Classical Heisenberg spins on the bcc lattice, with J₁, J₂, J₃, J₄ and J₅

The infinite bcc lattice consists of the integer points (x, y, z) with all three coordinates even or all odd, with metric R² = x² + y² + z². Each site has a classical unit vector S in three dimensions, and H = Σ J Sᵢ·Sⱼ, counting each pair once, with couplings labelled by symmetry class.

class | R² | example | pairs per site
1 | 3 | (0,0,0) to (1,1,1) | 4
2 | 4 | (0,0,0) to (2,0,0) | 3
3 | 8 | (0,0,0) to (2,2,0) | 6
4 | 11 | (0,0,0) to (3,1,1) | 12
5 | 12 | (0,0,0) to (2,2,2) | 4

Bound the ground-state energy per site, E₀, for (J₁, J₂, J₃, J₄, J₅) = (20, 15, 2, −3, −6), (−10, −2, 7, 4, 1), (−8, 5, 1, −1, −1) and (−6, 4, 3, 1, −3).

Decimal bounds are rounded outwards (lower ones down, upper ones up). The field that saturates the spins is rounded up, and gaps come from the printed bounds.

The Luttinger–Tisza method relaxes |S| = 1 on every site to ⟨|S|²⟩ = 1 on average. The energy is then a quadratic form in Fourier modes, so E₀ ≥ min λ(k), where λ is Λ = ½ Σ J e^(ik·r), summed over the separations r. Here k·r = ux + vy + wz.
Λ = 4J₁ cos u cos v cos w + J₂(cos 2u + cos 2v + cos 2w) + 2J₃(cos 2u cos 2v + cos 2u cos 2w + cos 2v cos 2w) + 4J₄(cos 3u cos v cos w + cos u cos 3v cos w + cos u cos v cos 3w) + 4J₅ cos 2u cos 2v cos 2w

Symmetric points of the zone give:
k₁ = (0°, 0°, 0°): 4J₁ + 3J₂ + 6J₃ + 12J₄ + 4J₅
k₂ = (180°, 0°, 0°): 3J₂ + 6J₃ + 4J₅ − 4J₁ − 12J₄
k₃ = (90°, 90°, 0°): 4J₅ − J₂ − 2J₃
k₄ = (90°, 90°, 90°): 6J₃ − 3J₂ − 4J₅

For (20, 15, 2, −3, −6), in terms of each class's mean C = ⟨Sᵢ·Sⱼ⟩, the energy per site is E = 80C₁ + 45C₂ + 12C₃ − 36C₄ − 24C₅ ≥ −197. A squared sum of the spins a, b, c, … of a cluster is never negative, and averaging it over the cluster's symmetry images constrains these means. Brackets give the classes of its pairs. Elaborate squares can do better than simple ones, but are listed only where they match the best bound from λ.
On the rectangle a (0,0,0), b (2,2,0), c (0,0,2), d (2,2,2) [ac, bd in class 2; ab, cd in 3; ad, bc in 5], ⟨|a + b − c − d|²⟩ = 4 − 4C₂ + 4C₃ − 4C₅, so L₁ = 1 − C₂ + C₃ − C₅ ≥ 0.
On the 6-site cluster a (0,0,0), b (2,2,0), c (1,−1,1), d (−1,1,1), e (0,0,2), f (2,2,2) [ac, ad, ce, de in 1; ae, bf in 2; ab, cd, ef in 3; bc, bd, cf, df in 4; af, be in 5], ⟨|a − b + c + d + e − f|²⟩ = 6 + 8C₁ + 4C₂ − 2C₃ − 8C₄ − 4C₅, so L₂ = 3 + 4C₁ + 2C₂ − C₃ − 4C₄ − 2C₅ ≥ 0.
On the octahedron a (1,1,−1), b (0,0,0), c (2,0,0), d (0,2,0), e (2,2,0), f (1,1,1) [ab, ac, ad, ae, bf, cf, df, ef in 1; af, bc, bd, ce, de in 2; be, cd in 3], ⟨|a + b + c + d + e + f|²⟩ = 6 + 16C₁ + 10C₂ + 4C₃, so L₃ = 3 + 8C₁ + 5C₂ + 2C₃ ≥ 0.
On a (−1,−1,−1), b (0,0,0), c (2,0,0), d (0,2,0), e (1,1,1), f (0,0,2) [ab, be, ce, de, ef in 1; bc, bd, bf in 2; cd, cf, df in 3; ac, ad, af in 4; ae in 5], ⟨|b + c + d + e + f − a|²⟩ = 6 + 6C₁ + 6C₂ + 6C₃ − 6C₄ − 2C₅, so L₄ = 3 + 3C₁ + 3C₂ + 3C₃ − 3C₄ − C₅ ≥ 0.
On the tetrahedron a (1,1,−1), b (0,2,0), c (−1,−1,1), d (2,0,2) [ab in 1; ad, bc, cd in 4; ac, bd in 5], ⟨|a + b − c − d|²⟩ = 4 + 2C₁ − 2C₄ − 4C₅, so L₅ = 2 + C₁ − C₄ − 2C₅ ≥ 0. So E + 562/11 = (75/44)L₁ + (73/11)L₂ + (11/2)L₃ + (87/44)L₄ + (155/44)L₅ ≥ 0.
In floating point, λ = 77, −11, −43, −9 at the symmetric points. The least found is −43, at k₃. A grid of N steps along each reciprocal period misses at most B(2π/N)²/8, where B sums bounds on Λ's second derivatives in those phases. With B = 600, the grids N = 8, 64, 8192 (refined only where needed, in interval arithmetic) each have the least λ = −43, and so prove E₀ ≥ −89.3, −43.73, −43.0001, in 0.5 s.
Collinear spins at azimuth k·r on the site at r, with k = (90°, 90°, 0°), all at polar angle 90° (as whenever none is given), have C = (0, −1/3, −1/3, 0, 1) and E = −43. So −43.0001 ≤ E₀ ≤ −43. Relative to the size of the upper bound, the gaps were 358% (bonds), 19% (squares) and 0.00023% (Luttinger–Tisza, all from the grid and rounding). The lower bound used only ⟨|S|²⟩ = 1, so it holds for every mode. The uniform mode has eigenvalue 77, so at magnetization M, E ≥ −43.0001 + 120.0001M², and a field h ≥ 240.01, which adds −hM, saturates the spins.

For (−10, −2, 7, 4, 1), E = −40C₁ − 6C₂ + 42C₃ + 48C₄ + 4C₅ ≥ −140.
On a (2,0,0), b (0,2,0), c (−1,−1,1), d (1,1,1), e (2,0,2), f (0,2,2) [ad, bd, de, df in 1; ae, bf in 2; ab, cd, ef in 3; ac, bc, ce, cf in 4; af, be in 5], ⟨|a + b + c − d + e + f|²⟩ = 6 − 8C₁ + 4C₂ + 2C₃ + 8C₄ + 4C₅, so L₆ = 3 − 4C₁ + 2C₂ + C₃ + 4C₄ + 2C₅ ≥ 0.
On a (−1,−1,−1), b (2,0,0), c (0,2,0), d (1,1,1), e (0,0,2) [bd, cd, de in 1; bc, be, ce in 3; ab, ac, ae in 4; ad in 5], L₇ = ⟨|a + b + c − d + e|²⟩ = 5 − 6C₁ + 6C₃ + 6C₄ − 2C₅ ≥ 0.
On the centred tetrahedron a (0,0,0), b (2,2,0), c (1,1,1), d (2,0,2), e (0,2,2) [ac, bc, cd, ce in 1; ab, ad, ae, bd, be, de in 3], L₈ = ⟨|a + b − c + d + e|²⟩ = 5 − 8C₁ + 12C₃ ≥ 0.
On a (2,0,0), b (0,2,0), c (3,1,1), d (1,3,1), e (0,0,2), f (1,1,3) [ac, bd, ef in 1; ab, ae, be, cd, cf, df in 3; ad, af, bc, bf, ce, de in 4], ⟨|a + b + c + d + e + f|²⟩ = 6 + 6C₁ + 12C₃ + 12C₄, so L₉ = 1 + C₁ + 2C₃ + 2C₄ ≥ 0.
On a (0,0,−2), b (0,−2,0), c (−2,0,0), d (0,0,0), e (1,1,1) [de in 1; ad, bd, cd in 2; ab, ac, bc in 3; ae, be, ce in 4], L₁₀ = ⟨|a + b + c − d + e|²⟩ = 5 − 2C₁ − 6C₂ + 6C₃ + 6C₄ ≥ 0. So E + 9147/224 = (243/56)L₆ + (131/56)L₇ + (131/224)L₈ + (27/28)L₉ + (137/56)L₁₀ ≥ 0.
Here λ = 48, 32, −8, 44 at the symmetric points. A numerical search suggests the line k = (q, q, 0). Along it, with t = cos 2q, λ = 50t² + 28t − 30, which is least at t = −7/25, where it is −848/25. The least found is −33.9200, at k = (53.1°, 53.1°, 0°). With B = 528, the grids N = 8, 64, 8192 have the least λ = −31.1127, −33.9147, −33.9200, and so prove E₀ ≥ −71.9, −34.56, −33.9201, in 1 s.
Coplanar spins with k = (53.1°, 53.1°, 0°) have C = (0.360504, 0.147339, −0.160049, −0.254272, 0.077836) and E ≤ −33.9199. So −33.9201 ≤ E₀ ≤ −33.9199. The gaps were 313% (bonds), 20% (squares) and 0.00059% (Luttinger–Tisza, all from the grid and rounding).

For (−8, 5, 1, −1, −1), E = −32C₁ + 15C₂ + 6C₃ − 12C₄ − 4C₅ ≥ −69.
On the tetrahedron a (2,0,0), b (0,2,0), c (−1,−1,1), d (1,1,1) [ad, bd in 1; ab, cd in 3; ac, bc in 4], ⟨|c + d − a − b|²⟩ = 4 − 4C₁ + 4C₃ − 4C₄, so L₁₁ = 1 − C₁ + C₃ − C₄ ≥ 0.
On the tetrahedron a (0,0,0), b (2,0,0), c (1,−1,1), d (1,1,1) [ac, ad, bc, bd in 1; ab, cd in 2], ⟨|c + d − a − b|²⟩ = 4 − 8C₁ + 4C₂, so L₁₂ = 1 − 2C₁ + C₂ ≥ 0.
On the sites of L₁, ⟨|a − b + c − d|²⟩ = 4 + 4C₂ − 4C₃ − 4C₅, so L₁₃ = 1 + C₂ − C₃ − C₅ ≥ 0. So E + 27 = 10L₁₁ + 11L₁₂ + 4L₁₃ + 2(1 − C₄) ≥ 0.
Here λ = −27, 61, −11, −5 at the symmetric points. The least found is −27, at k₁.
Collinear spins with k = (0°, 0°, 0°) have C = (1, 1, 1, 1, 1) and E = −27. So E₀ = −27. The gaps were 156% (bonds) and 0 (squares).

For (−6, 4, 3, 1, −3), E = −24C₁ + 12C₂ + 18C₃ + 12C₄ − 12C₅ ≥ −78.
On the regular tetrahedron a (0,0,0), b (2,2,0), c (2,0,2), d (0,2,2) [all pairs in class 3], ⟨|a + b + c + d|²⟩ = 4 + 12C₃, so L₁₄ = 1 + 3C₃ ≥ 0.
On the sites of L₄, ⟨|2a + b + c + d − 2e + f|²⟩ = 12 − 12C₁ + 6C₂ + 6C₃ + 12C₄ − 8C₅, so L₁₅ = 6 − 6C₁ + 3C₂ + 3C₃ + 6C₄ − 4C₅ ≥ 0.
On a (−1,1,−1), b (1,1,−1), c (0,0,0), d (2,0,0), e (0,2,0), f (2,2,0), g (−1,1,1), k (1,1,1) [ac, ae, bc, bd, be, bf, cg, ck, dk, eg, ek, fk in 1; ab, ag, bk, cd, ce, df, ef, gk in 2; ak, bg, cf, de in 3; ad, af, dg, fg in 4], ⟨|a + b − c − d − e − f + g + k|²⟩ = 8 − 24C₁ + 16C₂ + 8C₃ − 8C₄, so L₁₆ = 1 − 3C₁ + 2C₂ + C₃ − C₄ ≥ 0. So E + 22 = (3/2)L₁ + 2L₁₄ + (5/2)L₁₅ + 3L₁₆ + (1/2)(1 − C₅) ≥ 0.
Here λ = 6, 30, −22, 18 at the symmetric points. The least found is −22, at k₃.
Collinear spins with k = (90°, 90°, 0°) have C = (0, −1/3, −1/3, 0, 1) and E = −22. So E₀ = −22. The gaps were 255% (bonds) and 0 (squares).